7 repelling beads joined by 9 springs

Classical beads a to g move in three dimensions. Each of the springs ab, af, bc, be, cd, cf, de, dg, ef has the energy r²/2, and each of the 21 pairs of beads adds 1/r, r being their distance. Springs can cross. Enclose the lowest energy E₀.

Bounds are rounded outwards (lower ones down, upper ones up), the best c down, and energies in other dimensions up. Gaps come from the printed bounds.

For any w > 0, 1/r ≥ m(w) − wr²/2 with m = (3/2)w^(1/3), and equality at w = 1/r³. Giving each pair a weight w leaves Σ m(w) plus a quadratic form in the positions, with the matrix Ω = L − L(w), where L is the springs' graph Laplacian and L(w) that of the weights. So Ω ⪰ 0 proves E₀ ≥ Σ m(w).

Equal weights. The degrees are 2, 3, 3, 3, 3, 3, 1, and det(λ − L) = λ(λ − 2)(λ − 3)²(λ³ − 10λ² + 27λ − 14). Its lowest nonzero root, 0.6766, must cover the eigenvalue 7w of L(w), so w = 0.09665 (rounded down) and E₀ ≥ 14.45.

Paths. There are 9, 8, 3, 1 pairs at graph distances D = 1, 2, 3, 4. Try w = c/D³. By Cauchy–Schwarz a pair's r² is at most D times the sum of r² along a shortest path, so it loads each spring there by c/D², shared equally among such paths. The loads, divided by c, are
dg: 1 + 2/4 + 2/9 + 1/16 = 1.7847
cd de: 1 + (7/3)/4 + (3/2)/9 + (1/2)/16 = 1.7813
bc be cf ef: 1 + (5/3)/4 + (3/4)/9 + (1/4)/16 = 1.5156
ab af: 1 + (4/3)/4 + (1/2)/9 + (1/2)/16 = 1.4201
Loads up to 1 keep Ω ⪰ 0, so c ≈ 0.5603. The unrounded c gives m ≈ 1.2366, 0.6183, 0.4122, 0.3092 and E₀ ≥ 17.62. Testing Ω directly allows c = 0.6214, for 18.24.

Free weights. E is convex in the Gram matrix of the beads, so its minimum in 6 dimensions is easy to find, and its unrounded distances give the best w, here rounded down.
pairs | D | r | w | m
ab af | 1 | 1.160 | 0.64 | 1.2927
bc be cf ef | 1 | 1.194 | 0.587 | 1.2559
cd de | 1 | 1.273 | 0.485 | 1.1785
dg | 1 | 1.233 | 0.533 | 1.2162
ac ae | 2 | 1.897 | 0.146 | 0.7898
bd df | 2 | 2.035 | 0.118 | 0.7357
bf | 2 | 1.245 | 0.517 | 1.2039
ce | 2 | 1.212 | 0.561 | 1.2371
cg eg | 2 | 2.428 | 0.0698 | 0.6176
ad | 3 | 2.916 | 0.0403 | 0.5143
bg fg | 3 | 3.231 | 0.0296 | 0.4640
ag | 4 | 4.149 | 0.014 | 0.3615
Ω has the diagonal 0.374, 0.521, 0.564, 1.221, 0.564, 0.521, 0.254, and exact elimination finds only the positive pivots 0.374, 0.175, 0.08, 0.08, 0.005, 0.001. So E₀ ≥ 19.713. Weights of 14 digits (<0.01 s) give 19.724383, and with the best of 150 descents in 3D,
19.724383 ≤ E₀ ≤ 19.724384.

Relative to the upper bound, the gap is 27% with equal weights, 11% with paths, 7.5% with the best c and under 0.0001% with free weights. The relaxed optimum spans 3 dimensions (numerically), with Σx² = 11.4, 0.776, 0.735 along its principal axes. The best energies found in 1D (22.1808) and in 2D (19.9989) obey the same bound.